How much charge puts MgH¹²⁺'s 1sσ level at −72?

An electron in ℝ³ has H = −½Δ − λ(12/r_A + 1/r_B) in atomic units, with A and B fixed 0.25 apart. 1sσ is the lowest level with axial angular momentum 0. We enclose the coupling λ at which its energy is −72.

Bounds are rounded outwards (lower ones down, upper ones up), and the denominator ⟨P·WP⟩ is rounded down. Gaps come from the printed bounds.

Put ξ = (r_A+r_B)/0.25, η = (r_B−r_A)/0.25 and ψ = e^(−1.5ξ)P(ξ,η). Times 2r_Ar_B, the equation becomes LP = λWP, with W = 3.25ξ + 2.75η ≥ 0.5 and
LP = −(ξ²−1)(P_ξξ − 3P_ξ) − 2ξ(P_ξ − 1.5P) − (1−η²)(P_ηη − 2.25P) + 2ηP_η.
L is symmetric for the weight e^(−3ξ), under which ξ and η are independent, with ⟨ξ⟩ = 4/3, ⟨ξ²⟩ = 17/9, ⟨η²⟩ = 1/3, ⟨η⁴⟩ = 1/5, ⟨η⁶⟩ = 1/7, ⟨η⁸⟩ = 1/9, ⟨η¹⁰⟩ = 1/11 and ⟨η¹²⟩ = 1/13.

λ is the lowest eigenvalue of this problem, and Temple's bound needs a floor ρ under the second. The values of 1/λ are the eigenvalues of the attraction relative to −½Δ + 72. For one charge Z they are (1/12)Z times 1 (once), 1/2, 1/3, …, from hydrogen's levels at m = 0. By Weyl's inequality, the sum's second is at most A's second plus B's first. So 1/λ₂ ≤ (1)(1/2) + (1/12)(1), and ρ = 12/7 will do. Adding the two top ones already gives λ ≥ 12/13.

L acts as
L(1) = 2.25 + 3ξ − 2.25η²,
L(η) = 4.25η + 3ξη − 2.25η³,
L(η²) = −2 + 8.25η² + 3ξη² − 2.25η⁴,
L(η³) = −6η + 14.25η³ + 3ξη³ − 2.25η⁵,
L(η⁴) = −12η² + 22.25η⁴ + 3ξη⁴ − 2.25η⁶,
so P = 11 + 15η + 11η² + 6η³ + 2η⁴ has LP = 2.75 + 33ξ + 27.75η + 45ξη + 42η² + 33ξη² + 51.75η³ + 18ξη³ + 19.75η⁴ + 6ξη⁴ − 13.5η⁵ − 4.5η⁶ and WP = 35.75ξ + 30.25η + 48.75ξη + 41.25η² + 35.75ξη² + 30.25η³ + 19.5ξη³ + 16.5η⁴ + 6.5ξη⁴ + 5.5η⁵.
Then ⟨P·LP⟩/⟨P·WP⟩ ≈ 2129.206/2188.700, the mean, is between 0.97281 and 0.97282, so λ ≤ 0.97282. The residual f = LP − 0.97WP is
2.75 − 1.6775ξ − 1.5925η − 2.2875ξη + 1.9875η² − 1.6775ξη² + 22.4075η³ − 0.915ξη³ + 3.745η⁴ − 0.305ξη⁴ − 18.835η⁵ − 4.5η⁶.
Averaged over η, f² is about 18.104 − 24.054ξ + 8.3150ξ², and its exact coefficients give ⟨f²⟩ ≤ 1.74. The variance is at most ⟨f²/W⟩/⟨P·WP⟩, and W ≥ 0.5 puts that under 1.74/(0.5×2188.700) ≤ 0.00159. Temple's bound, mean − variance/(ρ − mean), is λ ≥ 0.97281 − 0.00159/(12/7 − 0.97282) ≥ 0.9706.

Goerisch's device recovers what W ≥ 0.5 wastes: for any polynomial w, ⟨f²/W⟩ ≤ 2⟨fw⟩ − ⟨Ww²⟩ + ⟨(f−Ww)²⟩/0.5. From 3.48 at w = 0, the best w of degrees (0,1) in ξ and η gives 3.33 (λ ≥ 0.97075), (1,2) gives 1.53 (λ ≥ 0.97186), (1,4) gives 1.06 (λ ≥ 0.97215), (2,6) gives 0.380 (λ ≥ 0.97257) and (4,8) gives 0.356 (λ ≥ 0.97259).

At w = 0, dropping any term but the 11 from 11 + 15η + 11η² + 6η³ + 2η⁴ leaves only λ ≤ 1.15 without 15η, only λ ≤ 1.03 without 11η², [0.741, 0.984] without 6η³ and [0.942, 0.974] without 2η⁴.

Lehmann's method maximizes Temple's bound over all P of given degrees in ξ and η, still with ρ = 12/7. The small w has the same degrees as P, and the large w, which the gap refers to, one more in ξ and two more in η. Each row raises whichever degree turns out to help more.
degrees | λ ≥ (small w) | λ ≥ (large w) | λ ≤ | gap/λ | time
(0,0) | none | 0.481 | 1.270 | 81% | 2 ms
(0,1) | 0.590 | 0.926 | 1.023 | 10% | 3 ms
(0,2) | 0.929 | 0.963 | 0.978 | 1.5% | 4 ms
(0,3) | 0.9662 | 0.9713 | 0.9731 | 0.19% | 6 ms
(0,4) | 0.97123 | 0.97254 | 0.97280 | 0.027% | 8 ms
(1,4) | 0.972451 | 0.972644 | 0.972737 | 0.0096% | 20 ms
(1,5) | 0.972656 | 0.972715 | 0.972729 | 0.0014% | 30 ms
(2,5) | 0.9727138 | 0.9727233 | 0.9727271 | 0.00039% | 80 ms
(2,6) | 0.9727209 | 0.9727256 | 0.9727269 | 0.00013% | 0.1 s

By scaling, charges 12 and 1 at the distance 0.25λ have the energy (−72)/λ². By the virial theorem, distance times energy falls as they part, so MgH¹²⁺ at 0.25 has 1sσ below (−72)/0.972727 ≤ −74.01.